Weighted clusters for the spin-1/2 ring-exchange model on the stacked prismatic pentagonal lattice, J = (1, 1, 1, 1, 1), K = 0.05

Spins 1/2 sit on the infinite stacked prismatic pentagonal lattice (identical layers directly above each other). Its 3D cell has three sites (A, B1, B2), and B2(−1,0,0) is B2 shifted by (−1,0,0) cells. Each cell's eight bonds form five symmetry classes:
class 1, J₁ = 1: B1–B2, B1–B2(−1,0,0) (in a layer, making chains)
class 2, J₂ = 1: A–B1, A–B2(0,−1,0) (in a layer, making three-site paths)
class 3, J₃ = 1: A–A(1,0,0) (in a layer, making chains)
class 4, J₄ = 1: B1–B1(0,0,1), B2–B2(0,0,1) (between layers, making chains)
class 5, J₅ = 1: A–A(0,0,1) (between layers, making chains)
H = Σ J Sᵢ·Sⱼ + K Σ R counts each bond once, with K = 0.05 and ħ = 1. Each cell has a term R on the rings A–A(0,0,1)–B1(0,0,1)–B1 and A–A(0,0,1)–B2(0,−1,1)–B2(0,−1,0). It is the cyclic permutation of the four spins plus its inverse. Bound the ground-state energy per site, e.

Bounds are rounded outwards (lower ones down, upper ones up). Unless stated otherwise, gaps and percentages come from the printed numbers.

Let c₁, c₂, c₃, c₄, c₅ be the means of ⟨S·S⟩ over each class and r that of ⟨R⟩ over the rings. Then e = (2/3)c₁ + (2/3)c₂ + (1/3)c₃ + (2/3)c₄ + (1/3)c₅ + (1/30)r. One bond has S·S = −3/4, 1/4 at total spin 0, 1, with levels −0.75, 0.25. R lies between −2 and 2. Term by term, e ≥ −(8/3) × 0.75 − (2/3) × 0.1 > −2.0667.

Any state bounds e from above. These repeat a unit along the given cell vectors, perhaps with commuting or disjoint gates on top, so that interval arithmetic can evaluate them on the infinite lattice.
optimized unit | repeated by | e ≤
twelve unentangled spins | (2,0,0) (1,−1,1) (0,0,2) | −0.5690
one 12-site cluster | (2,0,0) (1,−1,1) (0,0,2) | −0.6546
one 12-site cluster joined by three 4-site gates | (2,0,0) (1,−1,1) (0,0,2) | −0.6964

For Anderson's cluster bound, spread one cell's total couplings, 2 for c₁, 2 for c₂, 1 for c₃, 2 for c₄, 1 for c₅ and 0.1 for r, over the matching terms in a cluster, to make an operator W. Averaged over its symmetry copies, ⟨W⟩ = 3e in the ground state, so e ≥ λ/3 for its lowest eigenvalue λ. The weights can be tuned, and other terms added with weights that cancel over equivalent places, since neither changes that average. These are four of 20 clusters tried with tuned weights, each the best trade-off of bound and simplicity in its size range, except II, picked as a weaker contrast:
I, B1 with its five neighbours and six further sites: B1, A, B2, B2(−1,0,0), B1(0,0,1), B1(0,0,−1), A(0,0,1), A(0,0,−1), B1(1,0,0), B1(−1,0,0), A(1,0,0), A(−1,0,0)
II, a class-2 bond with eight of its nine neighbours and two further sites: A, B1, A(0,0,1), A(0,0,−1), B1(0,0,1), B1(0,0,−1), B2, B2(−1,0,0), A(1,0,0), A(−1,0,0), B1(0,0,2), B1(0,0,−2)
III, B1 with its five neighbours and eight further sites: B1, A, B2, B2(−1,0,0), B1(0,0,1), B1(0,0,−1), A(0,0,1), A(0,0,−1), B1(1,0,0), B1(−1,0,0), A(1,0,0), A(−1,0,0), A(0,1,0), A(−1,1,0)
IV, B1 with its five neighbours and nine further sites: B1, A, B2(0,−1,0), B2, B2(−1,0,0), B1(0,0,1), B1(0,0,−1), A(0,0,1), A(0,0,−1), B1(1,0,0), B1(−1,0,0), A(1,0,0), A(−1,0,0), A(0,1,0), A(−1,1,0)

The table has certified lower bounds on e, with the number of free weights in brackets. The gap is from a row's best bound to the best trial state's energy, relative to 0.7047, that state's depth below the infinite-temperature energy 1/120.
cluster | sites | bonds by class | equal weights | tuned weights | added pair terms | added four-site terms | gap | seconds
I | 12 | 4+5+2+2+2 | −0.9795 | −0.8743 (3) | −0.8308 (8) | −0.8303 (14) | 19% | 0.8
II | 12 | 2+3+2+4+2 | −1.0217 | −0.9215 (2) | −0.8334 (7) | −0.8315 (25) | 19% | 1
III | 14 | 4+7+3+2+2 | −0.9914 | −0.8659 (5) | −0.8284 (16) | not run | 19% | 2
IV | 15 | 4+8+3+2+2 | −0.9903 | −0.8564 (6) | −0.8150 (19) | not run | 17% | 15
On IV, tuned weights close 46% of the gap from −0.9903 and added pair terms 14%.

Number the sites of IV from 1 to 15. Each row's terms share its weight evenly.
for | terms | equal weight | mean in a ground state of that W | tuned weight
c₁ | 1–4, 1–5 | 1 | −0.115 | 1.626
c₁ | 4–10, 5–11 | 1 | −0.675 | 0.374
c₂ | 1–2 | 0.25 | −0.097 | 1.184
c₂ | 2–3 | 0.25 | −0.278 | 0.271
c₂ | 4–14, 5–15 | 0.5 | −0.133 | 0.178
c₂ | 6–8, 7–9 | 0.5 | −0.334 | 0.081
c₂ | 10–12, 11–13 | 0.5 | −0.161 | 0.286
c₃ | 2–12, 2–13 | 2/3 | −0.299 | 0.957
c₃ | 14–15 | 1/3 | −0.703 | 0.043
c₄ | 1–6, 1–7 | 2 | −0.478 | 2
c₅ | 2–8, 2–9 | 1 | −0.385 | 1
r | 2–8–6–1, 9–2–1–7 | 0.1 | 0.028 | 0.1
Equal weights let c₁ be −0.675 on 4–10 but −0.115 on the equivalent 1–4. Tuning gives these two terms the weights 0.19 and 0.81, and both means become −0.292 in a mixture of the tuned W's lowest states. For total Sᶻ = 1/2, 3/2, 5/2, 7/2, 9/2, W's lowest levels are −2.5692, −2.5692, −2.5459, −2.4076, −2.2062, and no other sector goes below the least of them. With these rounded weights, interval Cholesky factorization proves W ≥ −2.5693, so e ≥ −0.8565. The table's −0.8564 comes from a separate certificate, with the weights tuned to seven decimals.

That optimum still tells apart operators that the lattice makes equivalent. Added terms equalize the sets (a), (b) and (c) in turn, each the best of up to four tried, using seven of the 13 further free weights.
set | added terms | mean just before its turn | weight
(a) | S·S on 1–12, 1–13 | 0.135 | 0.149
(a) | S·S on 2–10, 2–11 | 0.036 | −0.191
(a) | S·S on 3–12, 3–13 | 0.217 | 0.217
(a) | S·S on 4–15, 5–14 | −0.037 | −0.175
(b) | S·S on 1–14, 1–15 | 0.036 | −0.298
(b) | S·S on 2–4, 2–5 | 0.129 | 0.578
(b) | S·S on 4–12, 5–13 | −0.035 | −0.263
(b) | S·S on 10–14, 11–15 | 0.134 | −0.017
(c) | S·S on 1–10, 1–11 | 0.103 | −0.31
(c) | S·S on 4–5 | 0.155 | 0.31
The twelve earlier weights are now 1.995, 0.005, 1.524, 0.419, −0.008, 0.062, 0.003, 0.986, 0.014, 2, 1, 0.1. With this rounding, W ≥ −2.4517, so e ≥ −0.8173, a gain of 0.0392. With unrounded weights, the three steps bring 56%, 37% and 7% of the gain. The table's −0.8150 comes from a separate certificate, with all 19 free weights tuned to seven decimals.

The best lower bound is the table's entry for IV with added pair terms, whose certificate isn't printed. So −0.8150 ≤ e ≤ −0.6964, which is 0.1274 to 0.2460 below the unentangled state's −0.5690. Diagonalizing 15 sites with periods (2,0,−1) (1,0,2) (0,1,1) gives an uncertified −0.6847, which the upper bound rules out for the infinite lattice.
uncertified mean | optimum of cluster IV | best trial state | difference × coefficient in e
c₁ | −0.3050 | −0.2607 | 0.0295
c₂ | −0.2339 | −0.1880 | 0.0306
c₃ | −0.2838 | −0.2362 | 0.0159
c₄ | −0.3683 | −0.3220 | 0.0309
c₅ | −0.3512 | −0.3207 | 0.0102
r | 0.0438 | 0.0893 | 0.0015
The last column adds up to 0.1186, which is cluster IV's gap.

Retuning cluster I, without added terms, at other values of K gives these bounds, beside some of its uncertified means:
K | e ≥ | r
−0.55 | −1.2548 | 1.34
−0.35 | −1.0847 | 1.20
−0.15 | −0.9433 | 0.87
0.25 | −0.9278 | −0.75
0.45 | −1.0610 | −1.21
0.85 | −1.4697 | −1.81
Used as a trial state at another K, the original ground state has energy e + ((2/3)r)(K − 0.05), which can't be below that row's bound. Since e ≤ −0.6964, K = 0.45 gives r ≥ (−1.0610 + 0.6964)/(4/15) ≥ −1.368 and K = −0.55 gives r ≤ (−1.2548 + 0.6964)/(−0.4) ≤ 1.396.